Contact forces on a line: energy bounds for ABCD with masses 3 : 1 : 1 : 1

Particles on a continuous line, at zero total momentum, have H = Σpᵢ²/2mᵢ − Σgᵢⱼ δ(xᵢ − xⱼ), with ħ = 1, masses m_A = 3, m_B = 1, m_C = 1 and m_D = 1, and couplings g_AB = 4, g_AC = 3, g_AD = 4, g_BC = 1, g_BD = 2 and g_CD = 1. Bound the bottom E of the spectrum of ABCD, and test its stability.

Bounds given as decimals are rounded outwards (lower ones down, upper ones up), and decimal values of ε down. Percentages come from the printed numbers.

Pairs. If the kinetic energy is shared out as Σaᵢⱼpᵢⱼ², with pᵢⱼ conjugate to xᵢ − xⱼ, each attractive pair contributes at least −g²/4a. With μ the reduced mass, the naive a = 1/(6μ) drops the pairs' overall motion, and Hall and Post's a = (mᵢ + mⱼ)/(2μΣm) does not. Their optimized version also mixes spectators' momenta into each pᵢⱼ (particles are numbered alphabetically). Percentages are gaps to the best upper bound, relative to its size.
The attractive pairs AB, AC, AD, BC, BD and CD get a = (2/9, 2/9, 2/9, 1/3, 1/3, 1/3) and E ≥ −18 − 81/8 − 18 − 3/4 − 3 − 3/4 = −405/8 (120%), or a = (4/9, 4/9, 4/9, 1/3, 1/3, 1/3) and E ≥ −9 − 81/16 − 9 − 3/4 − 3 − 3/4 = −441/16 (20%). With p₁₂ = (p₁ − p₂)/2 + (5/18)(p₃ + p₄), p₁₃ = (p₁ − p₃)/2 + (9/26)(p₂ + p₄), p₁₄ = (p₁ − p₄)/2 + (5/18)(p₂ + p₃), p₂₃ = (p₂ − p₃)/2 + (1/9)(p₁ + p₄), p₂₄ = (p₂ − p₄)/2 and p₃₄ = (p₃ − p₄)/2 − (1/9)(p₁ + p₂), the shares can be a = (0.5229, 0.4667, 0.5229, 0.1985, 0.3072, 0.1985), rounded down, and E ≥ −25.90 (12%).

Orderings. Cut space into the orderings of the particles, and split each contact's g into shares y and y′ for the two orderings that meet there. In one ordering, give the particles numbers u that step up by y from left to right. Completing the squares |∂ᵢΨ + 2mᵢuᵢΨ|², with Σmu shifted to 0, absorbs those shares and leaves the energy ε = −2[Σmu² − (Σmu)²/Σm], so E ≥ min ε. One choice is y = g/2. Another is Barta's, 2mᵢuᵢ = −∂ᵢ ln ψ for ψ = exp(−Σκᵢⱼ|xᵢ − xⱼ|) with κ = μg, and then ε is ψ's local energy. Mirror images are counted together.
Here κ = 3 (AB), 9/4 (AC), 3 (AD), 1/2 (BC), 1 (BD) and 1/2 (CD).
ordering | ε for y = g/2 | 2mu from ψ | its ε
ABCD | −79/4 | −33/4, 3/2, 9/4, 9/2 | −201/8
ABDC | −317/12 | −33/4, 3/2, 7/2, 13/4 | −191/8
ACBD | −197/12 | −33/4, 5/4, 5/2, 9/2 | −203/8
ACDB | −197/12 | −33/4, 5/4, 5/2, 9/2 | −203/8
ADBC | −317/12 | −33/4, 3/2, 7/2, 13/4 | −191/8
ADCB | −79/4 | −33/4, 3/2, 9/4, 9/2 | −201/8
BACD | −79/4 | −9/2, −9/4, 9/4, 9/2 | −189/8
BADC | −317/12 | −9/2, −9/4, 7/2, 13/4 | −179/8
BCAD | −79/4 | −9/2, −9/4, 9/4, 9/2 | −189/8
BDAC | −317/12 | −9/2, −5/2, 15/4, 13/4 | −167/8
CABD | −317/12 | −13/4, −15/4, 5/2, 9/2 | −167/8
CBAD | −317/12 | −13/4, −7/2, 9/4, 9/2 | −179/8
Halving is limited by ABDC, where u = (0, 2, 3, 7/2) and E ≥ −2[101/4 − (17/2)²/6] = −317/12 (15%). Barta's choice is limited by ACBD, and gives E ≥ −203/8 (10%).

Best shares. Maximizing min ε, with y + y′ ≥ g at each contact, is a convex problem, whose solution is rounded here. The last column compares its multipliers with the orderings' probabilities in the best one-term trial state, each rounded so that they add up to 1.
ordering | y | ε | probability
ABCD | 2.075, 0.34, 1.032 | −23.05 | 0.054 / 0.051
ABDC | 2.037, 1, −0.032 | −23.05 | 0.069 / 0.068
ACBD | 1.825, 0.66, 1 | −23.05 | 0.051 / 0.049
ACDB | 1.825, 0.66, 1 | −23.05 | 0.051 / 0.049
ADBC | 2.037, 1, −0.032 | −23.05 | 0.069 / 0.068
ADCB | 2.075, 0.34, 1.032 | −23.05 | 0.054 / 0.051
BACD | 1.925, 1.5, 1.008 | −23.05 | 0.094 / 0.093
BADC | 1.963, 2.057, −0.008 | −23.04 | 0.120 / 0.123
BCAD | 1.008, 1.5, 1.925 | −23.05 | 0.094 / 0.093
BDAC | 1, 1.943, 1.175 | −23.05 | 0.112 / 0.116
CABD | 1.175, 1.943, 1 | −23.05 | 0.112 / 0.116
CBAD | −0.008, 2.057, 1.963 | −23.04 | 0.120 / 0.123
So E ≥ −23.05, and with six decimals in y, E ≥ −23.043 (0.074%, 0.1 s).

Upper bounds. The state exp(−Σ c × gap between neighbours) is continuous if each rate c depends only on the two groups that the gap separates, and an ordering then has weight Π1/c, as does its mirror image.
Barta's ψ has c = 33/4 (A|BCD), 9/2 (B|ACD), 13/4 (C|ABD), 9/2 (D|ABC), 27/4 (AB|CD), 7 (AC|BD) and 27/4 (AD|BC), and the weighted mean of its ε gives E ≤ −22.99. Rates (8.1, 4.5, 3.4, 4.5, 6.7, 7.1, 6.7) give −23.017, and a sum of six such terms gives −23.026 (3.3 s).

Result. The same method bounds the fragments, whose energies are the break-up thresholds. For the whole cluster, −23.043 ≤ E ≤ −23.026. The thresholds obey E(ABD) ≥ −16.000, E(ABC) ≥ −11.017, E(ACD) ≥ −11.017 and E(BC) + E(AD) ≥ −6.250, and the rest are no lower than the last, so ABCD is stable by at least 7.0.